The Hartree–Fock weight in isoxazole, from energy moments

Isoxazole, C₃H₃NO, is the planar ring O–N–CH–CH–CH, numbered 1 to 5 in that order. The ring atoms lie on a circle in the yz plane, with z pointing from its centre to O1 and numbers increasing from +z towards +y, and outside bonds are radial. It has O1–N2 = 1.38, N2–C3 = 1.31, C3–C4 = 1.43, C4–C5 = 1.37, C5–O1 = 1.33 and C–H = 1.09 Å. Ĥ is the Coulomb Hamiltonian of 6 π electrons (30 more are frozen) in 5 orbitals: π₁² π₂² π₃² of Hartree–Fock (RHF) in cc-pVDZ, and the 2 virtual π combinations closest to the STO-3G space. Its rounded integrals define a finite-basis problem, not the continuum one. Energies are in mEh, with totals counted from E(RHF) = −244.600 Eh. The Fock levels are π₁ −661 (57% on O1), π₂ −429 (40% on C3), π₃ −363 (37% on C4), π₄ 211 (32% on C5) and π₅ 331 (38% on C4). Percentages are uncertified weights of orbitals on atoms and, below, of vectors in excitations i → a of the RHF determinant (only the largest are listed).

ψ is the lowest of 50 ¹A′ states (in Cs), with energy E₀. Bound w = |⟨Φ|ψ⟩|², for the RHF determinant Φ, from its Lanczos coefficients a_k (diagonal) and b_k, which encode its energy moments, and a sharp floor under the second level. Bounds are rounded outwards. Widths are taken from the printed bounds; other table entries, intermediate steps and diagnostics use unrounded values.

As exceptions, (V/D)², the share of the variance and the share of the slack come from the printed numbers.

The second ¹A′ level (29% π₂ → π₄), rounded down, is β = 260. A verified Cholesky factorization of Ĥ − β plus a rank-one term proves that only ψ lies below it (this step needs the whole matrix, and is not timed below). So w is Φ's whole weight below 260. These are the heaviest excitations in ψ, each with the norm V and mean energy D of its part of ĤΦ, and the first-order weight (V/D)² (all uncertified):
excitation | coupling V | energy D | (V/D)² | weight in ψ
π₃² → π₄² | 80 | 664 | 0.015 | 0.014
π₂ π₃ → π₄ π₅ | 84 | 893 | 0.0088 | 0.011
π₂² → π₄² | 84 | 782 | 0.012 | 0.0083
π₃² → π₅² | 79 | 885 | 0.0080 | 0.0057
π₁ π₃ → π₄ π₅ | 60 | 1116 | 0.0029 | 0.0047

Their V² make up 69% of the variance, b₁² = 209.37². With a₁ = 0, Cantelli's inequality gives w ≥ 260²/(260² + 209.37²) ≈ 0.606. Next, a₂ = 883.99, so the Ritz values are 441.995 ∓ √(441.995² + 209.37²) = −47.08 and 931.07. As E₀ is below the first, averaging (Ĥ − 931.07)² in Φ gives w ≤ (209.37² + 931.07²)/978.15² ≈ 0.952 (Gauss). For the other side, the pivots of the Lanczos matrix minus β start from d₁ = −260, with d₂ = 883.99 − 260 + 209.37²/260 = 792.6. Closing the chain with a* = β + b₂²/d₂ = 260 + 358.38²/792.6 = 422.0 makes β an eigenvalue, with the levels −64.1, 260 and 1110.1 (Gauss–Radau) and the lowest eigenvector (1, −0.3061, 0.2257). No spectrum with these moments has less weight below β (Chebyshev–Markov–Stieltjes), so w ≥ 1/(1 + 0.3061² + 0.2257²) ≈ 0.873.

Repeating this for 8 steps (0.4 ms to find a_k and b_k), the lowest levels also enclose E₀ (Lehmann, Ritz). The last column uses the uncertified w = 0.93325:
k | a_k | b_k | d_k | a* | E₀ ≥ | E₀ ≤ | w ≥ | w ≤ | width/(1 − w)
1 | 0 | 209 | −260 | 91 | −168.6 | 0 | 0.606 | 1 | 5.9
2 | 884 | 358 | 793 | 422 | −64.1 | −47.0 | 0.873 | 0.952 | 1.2
3 | 1428 | 674 | 1006 | 711 | −55.2 | −51.6 | 0.918 | 0.940 | 0.33
4 | 1887 | 719 | 1175 | 700 | −53.30 | −52.58 | 0.9301 | 0.9356 | 0.082
5 | 1464 | 555 | 764 | 663 | −52.99 | −52.84 | 0.9326 | 0.9341 | 0.022
6 | 1230 | 612 | 567 | 920 | −52.947 | −52.908 | 0.93304 | 0.93349 | 0.0067
7 | 1668 | 684 | 747 | 886 | −52.936 | −52.925 | 0.93317 | 0.93332 | 0.0022
8 | 1656 | 461 | 770 | 537 | −52.9313 | −52.9296 | 0.933233 | 0.933258 | 0.00037

At k = 3, 69% of the slack is in the lower bound, whose spectrum puts 0.037 at 260. The true second level has 0.00031, and the heaviest excited levels have 0.0080 at 603 (31% π₁ → π₅), 0.014 at 622 (36% π₃² → π₄²) and 0.010 at 759 (29% π₂ π₃ → π₄ π₅), uncertified. Lowering β to 104 or 10 would leave w ≥ 0.874 or 0.670. Knowing E₀ = −52.93 would give Eckart's w ≥ 260/312.93 ≈ 0.830, and Gordon's w ≤ 1/(1 + (52.93/209.37)²) ≈ 0.940, and then [0.923, 0.935] at k = 2, [0.9313, 0.9338] at k = 3 and [0.93285, 0.93338] at k = 4.